A donor with mass ratio 2, m = 1, odd in z: from a local energy fitted at a few configurations to a proof

An electron moves at distance r from a charge 1 fixed at the origin, and at distance ρ from the z axis. Its mass is 2 along z and 1 across, so throughout, the z terms of ∇² and of products of gradients are divided by 2. E is the lowest level with angular momentum 1 about the z axis that is odd in z. In the crystal's effective atomic units
  H = −∇²/2 + V, with V = −1/r.
A large variational calculation gives E ≈ −0.0730803 (computed), and the continuum for this symmetry starts at 0. The task is to prove a lower bound without a basis set.

The configurations are 0 ≤ ρ ≤ r. The lowest state is unique and has no nodes beyond those that its symmetry forces, so it is χ times a function of r and ρ, where χ = (x + iy)z. As ∇²χ = 0, ∇²(χf) = χΔf, where Δf = ∇²f + 2∇χ·∇f/χ. Then
  |∇r|² = 1/2 + ρ²/(2r²), |∇ρ|² = 1, ∇r·∇ρ = ρ/r, Δr = 5/r − ρ²/(2r³), Δρ = 3/ρ.

The local energy of φ = χ exp(−S) is
  W = Hφ/φ = V + ΔS/2 − |∇S|²/2.
For any state ψ of this form, integration by parts gives ⟨ψ|H − W|ψ⟩ = ∫|∇ψ − ψ∇φ/φ|²/2 ≥ 0, so E ≥ inf W (Barta's inequality). Here S must be finite inside the region. It may have cusps, but no kink across a surface, which would add a delta function to W. It is easy to choose the coefficients that maximize the lowest W on a sample of configurations, but that proves nothing, since the optimum tends to push W down wherever it is not sampled. So minimize W numerically to find a counterexample, a simple configuration where W is lower, add it to the sample, and optimize again. The coefficients are rounded one at a time, optimizing the rest again. Rounding can lower W a little. The final bound is a round number just below inf W, and its gap to E comes from the printed numbers. Where W can diverge, the constraint is that its leading coefficient is not negative. Limits are for ε → 0⁺.

Take S = αr + βρ²/(3 + r) + γρ⁴/r³, for which
  W = (5α − 2)/(2r) + (48γ − α)ρ²/(4r³) − 33γρ⁴/(2r⁵) + 15γρ⁶/(4r⁷) + 4β/(3 + r) − 9βρ²/(2r(3 + r)²) + βρ⁴/(4r³(3 + r)²) + βρ⁴/(2r²(3 + r)³) + βρ²/(2(3 + r)³) − (α − 3γρ⁴/r⁴ − βρ²/(3 + r)²)²/4 − (4γρ³/r³ + 2βρ/(3 + r))²/2 − ρ(4γρ³/r³ + 2βρ/(3 + r))(α − 3γρ⁴/r⁴ − βρ²/(3 + r)²)/r − ρ²(α − 3γρ⁴/r⁴ − βρ²/(3 + r)²)²/(4r²).
The last two terms of S were picked by scanning about 40 simple ones, with constants sized from the variational wave function. That scan already optimized S over all configurations, and proved E ≥ −0.07439 with
  S = 0.5134r − 0.118ρ²/(3 + r) − 0.0097ρ⁴/r³.
Here the coefficients are found again from a sample, and the known optimum's gap to E sets how finely to round, and when to stop.

Begin with a sample of typical configurations, drawn at random from the variational wave function and moved to the nearest points of a coarse grid:
  r = 6, ρ = 5 (at 56° to the axis): W ≈ −0.16667 + 0.38773α + 0.25095β + 0.272γ − (0.65085α + 0.51044β + 0.54028γ)² − (0.33364β + 0.69508γ)²
  r = 5, ρ = 2.5 (at 30° to the axis): W ≈ −0.2 + 0.4875α + 0.421β + 0.4055γ − (0.559α + 0.2249β + 0.1188γ)² − (0.3423β + 0.2739γ)²
  r = 11, ρ = 10 (at 65° to the axis): W ≈ −0.09091 + 0.2085α + 0.1199β + 0.06949γ − (0.6757α + 0.6162β + 0.637γ)² − (0.3114β + 0.6551γ)²
  r = 7.5, ρ = 5 (at 42° to the axis): W ≈ −0.13333 + 0.31852α + 0.26385β + 0.32044γ − (0.60093α + 0.39202β + 0.30132γ)² − (0.41765β + 0.51974γ)²

Round 1. The best coefficients for the sample are about γ = 0.034, β = −0.166 and α = 0.5113, and the lowest W in it is then −0.07286. That is above the computed E, so W must be lower somewhere else.
A counterexample is r = 2, ρ = 2 (perpendicular to the axis), where
  W ≈ −0.5 + 1.125α + 0.492β − 0.375γ − (0.7071α + 0.4525β + 0.7071γ)².
With these coefficients that is −0.1156. Add it to the sample.

Round 2. The best coefficients for the sample are about γ = 0.0008, β = −0.133 and α = 0.5235, and the lowest W in it is then −0.07347.
A counterexample is r = 10, ρ = 0 (along the axis), where
  W = −α²/4 + α/4 + 4β/13 − 1/10.
With these coefficients that is −0.07856. Add it to the sample.

Round 3. The best coefficients for the sample are about γ = −0.0081, β = −0.117 and α = 0.5195, and the lowest W in it is then −0.07389.
A counterexample is r = 1/ε, ρ = 1/ε (far away, perpendicular to the axis), where
  W tends to about −(0.7071α + 0.7071β + 0.7071γ)².
With these coefficients that is −0.07778. Add it to the sample.

Round 4. The best coefficients for the sample are about γ = −0.0059, β = −0.119 and α = 0.51, and the lowest W in it is then −0.07415.
A counterexample is r = 3, ρ = 3 (perpendicular to the axis), where
  W = −α²/2 − 3αβ/4 − αγ − 9β²/32 − 3βγ/4 − γ²/2 + 3α/4 + 17β/48 − γ/4 − 1/3.
With these coefficients that is −0.07755. Add it to the sample.

Round 5. The best coefficients for the sample are about γ = −0.0096, β = −0.1177 and α = 0.5125, and the lowest W in it is then −0.07421.
A counterexample is r = 4, ρ = 4 (perpendicular to the axis), where
  W ≈ −0.25 + 0.5625α + 0.27114β − 0.1875γ − (0.70711α + 0.57723β + 0.70711γ)².
With these coefficients that is −0.07458. Add it to the sample.

Round 6. The best coefficients for the sample are about γ = −0.0104, β = −0.1164 and α = 0.512, and the lowest W in it is then −0.07426.
A counterexample is r = 5, ρ = 4 (at 53° to the axis), where
  W ≈ −0.2 + 0.468α + 0.30863β + 0.38093γ − (0.64031α + 0.46462β + 0.49256γ)² − (0.33129β + 0.67849γ)².
With these coefficients that is −0.07452. Add it to the sample.

Round 7. The best coefficients for the sample are about γ = −0.0094, β = −0.1193 and α = 0.5143, and the lowest W in it is then −0.07434.
No configuration is much lower now. With S = 0.5143r − 0.1193ρ²/(3 + r) − 0.0094ρ⁴/r³, the inequality W ≥ −0.0745, with its denominators cleared, was verified rigorously for all configurations by Bernstein subdivision. That proves E ≥ −0.0745, which leaves a gap of 0.0014 to the computed E. This bound is worse than the −0.07439 that the scan had already proved. Without rounding, the lowest W in the sample could reach −0.07432 (computed). So no coefficients can give more than about that, and the rest of the gap needs more terms.